Lower bounds from smaller clusters, for charges (−3, −1, +3, +1) of masses (10, 5, 3, 1) in a plane

Four point charges move in a continuous plane, with H = Σ pᵢ²/2mᵢ + Σᵢ<ⱼ qᵢqⱼ/rᵢⱼ and ħ = 1. Particles 1 to 4 have charges −3, −1, +3, +1 and masses 10, 5, 3, 1. E is the bottom of the spectrum, at zero total momentum. Labels such as 13 name groups of particles. Bound E by splitting H.

Bounds are rounded outwards (lower ones down, upper ones up). Gaps, and percentages of them, come from the printed numbers.

If H is split into pieces, E is at least the sum of their ground energies. An attraction −g/r with kinetic energy νk²/2, where the momentum k is conjugate to the separation, has the ground energy −2g²/ν. An isolated pair has ν = 1/mᵢ + 1/mⱼ:
attracting pairs | g | ν | energy alone
13 | 9 | 13/30 | −373.8
14 | 3 | 1.1 | −16.36
23 | 3 | 8/15 | −33.75
24 | 1 | 1.2 | −5/3

Drop the repulsions (12, 34) and divide each particle's kinetic energy equally among its attractions. Rounded down, the pairs get ν₁₃ = 0.2166; ν₁₄ = 0.55; ν₂₃ = 4/15; ν₂₄ = 0.6, so E ≥ −2[81/0.2166 + 9/0.55 + 9/(4/15) + 1/0.6] ≥ −851.5. Better, particle 1 gives all to 13; 2 gives all to 23; 3 gives all to 13; 4 gives 0.75 to 14 and 0.25 to 24. Then ν₁₃ = 13/30; ν₁₄ = 0.75; ν₂₃ = 0.2; ν₂₄ = 0.25, and E ≥ −2[81/(13/30) + 9/0.75 + 9/0.2 + 1/0.25] ≥ −495.9.

At zero total momentum p₁ can be eliminated, and any combination Σcₙpₙ with cⱼ − cᵢ = 1 (and c₁ = 0) is conjugate to the separation of i and j. A semidefinite program picks
k₁₃ = 0.32p₂ + p₃ + 0.24p₄, ν₁₃ = 0.426
k₁₄ = 0.04p₂ + 0.01p₃ + p₄, ν₁₄ = 0.827
k₂₃ = −0.87p₂ + 0.13p₃ − 0.21p₄, ν₂₃ = 0.329
k₂₄ = −0.1p₂ + 0.9p₄, ν₂₄ = 0.285
To three decimals, Σνk² is 0.297p₂² + 0.432p₃² + 1.097p₄² + 0.199p₂·p₃ + 0.201p₂·p₄ + 0.203p₃·p₄, and twice the kinetic energy is 0.3p₂² + 0.433p₃² + 1.1p₄² + 0.2p₂·p₃ + 0.2p₂·p₄ + 0.2p₃·p₄. Unrounded, the latter minus the former is positive semidefinite. So E ≥ −2[81/0.426 + 9/0.827 + 9/0.329 + 1/0.285] ≥ −463.8.

A triple can also keep part of a repulsion. Each takes a positive part of the kinetic form, which fixes its three ν (rounded here, with their shares of the isolated values; the rest of each is spent in triples that lack that pair). Its energy is at least inf (hφ)/φ for its Hamiltonian h and any φ > 0 (Barta). Here log φ is a polynomial of 255 terms in compactified distances, and Bernstein expansions verify the infimum. With optimized shares:
134: potential −3.42/r₁₃ − 3/r₁₄ + 3/r₃₄, with ν₁₃ = 0.1646 (38%), ν₁₄ = 0.2452 (22%), ν₃₄ = 0.2576 (19%). Its pair 13 alone would have −142.1, and the triple is above −142.87.
234: potential −0.02/r₂₄, with ν₂₃ = 0.00092 (0.17%), ν₂₄ = 0.02368 (2.0%), ν₃₄ = 0.01526 (1.1%). With one attraction only, the hydrogenic formula in the unrounded ν puts it above −0.0338.
123: potential −5.58/r₁₃ − 3/r₂₃ + 3/r₁₂, with ν₁₃ = 0.2687 (62%), ν₂₃ = 0.3222 (60%), ν₁₂ = 0.1094 (36%). Its pair 13 alone would have −231.8, and the triple is above −233.42.
124: potential −0.98/r₂₄, with ν₁₄ = 0.748 (68%), ν₂₄ = 1.160 (97%), ν₁₂ = 0.045 (15%). With one attraction only, the hydrogenic formula in the unrounded ν puts it above −1.66.
So E ≥ −142.87 − 0.0338 − 233.42 − 1.66 ≥ −378.0.

From above, the separately calculated fragments 13 + 24 give E ≤ −375.5, which 200 correlated Gaussians don't improve. Relative to that energy:
pieces | E ≥ | gap | seconds
pairs, equal shares | −851.5 | 127% | –
pairs, tuned shares | −495.9 | 32% | –
pairs, mixed momenta | −463.8 | 24% | 0.03
triples | −378.0 | 0.67% | 57
Thus −378.0 ≤ E ≤ −375.5, from the row for triples. Triples close 97% of the gap that pairs leave.

The rest is uncertified. The triples' own trial energies add up to −375.6, so up to about 96% of their gap comes from bounding them, and the rest from the splitting. With the repulsions dropped, the best triples would give about −456. The last column is the loss, relative to |E|, of the best splitting without that triple and its copies.
triple | loss without it
134 | 4.6%
234 | under 0.5%
123 | 15%
124 | under 0.5%